Dicke model of 5 qubits with a direct dipole coupling

N = 5 qubits with Pauli matrices X, Y, Z couple to an untruncated mode through q = a + a† and y = ΣXᵢ/√N. In units of a's quantum,
H = a†a + 0.25ΣZᵢ + 0.6qy + 0.25y².
Enclose the ground energy E over all spin sectors, and ⟨q²⟩.

Bounds are rounded outwards (lower ones down, upper ones up), and product states' energies are rounded up. Gaps come from the printed numbers.

With |A|² = A†A, a†a = |a − a†|²/4 + q²/4 − 1/2, so the commuting coordinates x = (q, y) have the potential xᵀKx/4, with K = [1, 1.2; 1.2, 1]. The qubits' splitting is Δ = 0.5. If their total spin were an oscillator (Holstein–Primakoff), the squared frequencies would be the eigenvalues of diag(1, 0.5)(K + diag(0, 0.5)), so z² − 1.75z + 0.03 = 0 and z ≈ 0.0173, 1.73. The unrounded roots estimate E as (Σ√z − 1.5)/2 − 1.25 ≈ −1.276. A product state with ⟨X⟩ = 0.624, and each mode in its best Gaussian state, gives E ≤ −1.038. Ritz's method on 486 permutation-symmetric states about ⟨X⟩ = 0 gives E ≤ −1.265, a gain of C ≈ 0.227.

From below, subtract |A|²/4 for one operator A on each mode and each qubit, as if the ground state were a Gaussian in x.
For a: A = (a − a†) + 0.85q + 0.87y. Its commutator leaves (0.85 − 1)/2 = −0.075.
For a qubit: A = −icY + 0.73(X − y/√5) + (0.51q + 0.86y)/√5. Its own X has the weight 0.73 + (0.86 − 0.73)/5 = 0.756, so c = 0.5/0.756 ≈ 0.66138 makes the commutator supply 0.25Z. In the sum over the group, Σ(X − y/√N)² = N − y² and its cross terms cancel, so the group costs 5(c² + 0.73²)/4 ≤ 1.213.
Let W's rows be the linear forms in x that end each A. What is left of K is
K + diag(0, 0.73²) − WᵀW = [0.0174, 0.0219; 0.0219, 0.0364].
That is positive semidefinite, with the nonzero pivots 0.017, 0.0088, so E ≥ −0.075 − 1.213 = −1.288.

With more digits, and with parts of W left out:
restriction | lower bound | gap/C | time
no x in the mode's A (adiabatic) | −1.577 | 1.4 | 10 ms
W diagonal | −1.799 | 2.4 | 10 ms
no q in the qubits' A | −1.387 | 0.54 | 10 ms
no y in the mode's A | −1.495 | 1.0 | 10 ms
no restriction | −1.279 | 0.062 | 10 ms
The oscillator estimate lies inside the enclosure.

Re-optimized squares give H + 0.05q² ≥ −1.169 and H − 0.01q² ≥ −1.312. Subtracting E ≤ −1.265 and dividing shows 1.92 ≤ ⟨q²⟩ ≤ 4.7 in the ground state, where a's vacuum has 1.

With one thing changed, and C taken afresh in each row:
change | product state's ⟨X⟩ | its energy | oscillator estimate | E | gap/C
mode–qubit couplings × 0.25 | 0 | −1.0000 | −1.0741 | [−1.0715, −1.0702] | 0.019
× 0.5 | 0 | −1.0000 | −1.0972 | [−1.0958, −1.0944] | 0.015
× 0.75 | 0 | −1.0000 | −1.1449 | [−1.1462, −1.1445] | 0.012
× 1.5 | 0.979 | −2.928 | unstable | [−3.004, −2.940] | 5.3
× 2 | 0.995 | −6.0129 | unstable | [−6.0496, −6.0157] | 12
each N × 4 | 0 | −4.7500 | −5.0261 | [−5.0270, −5.0215] | 0.020
each N × 20 | 0 | −24.7500 | −25.0261 | [−25.0263, −25.0248] | 0.0055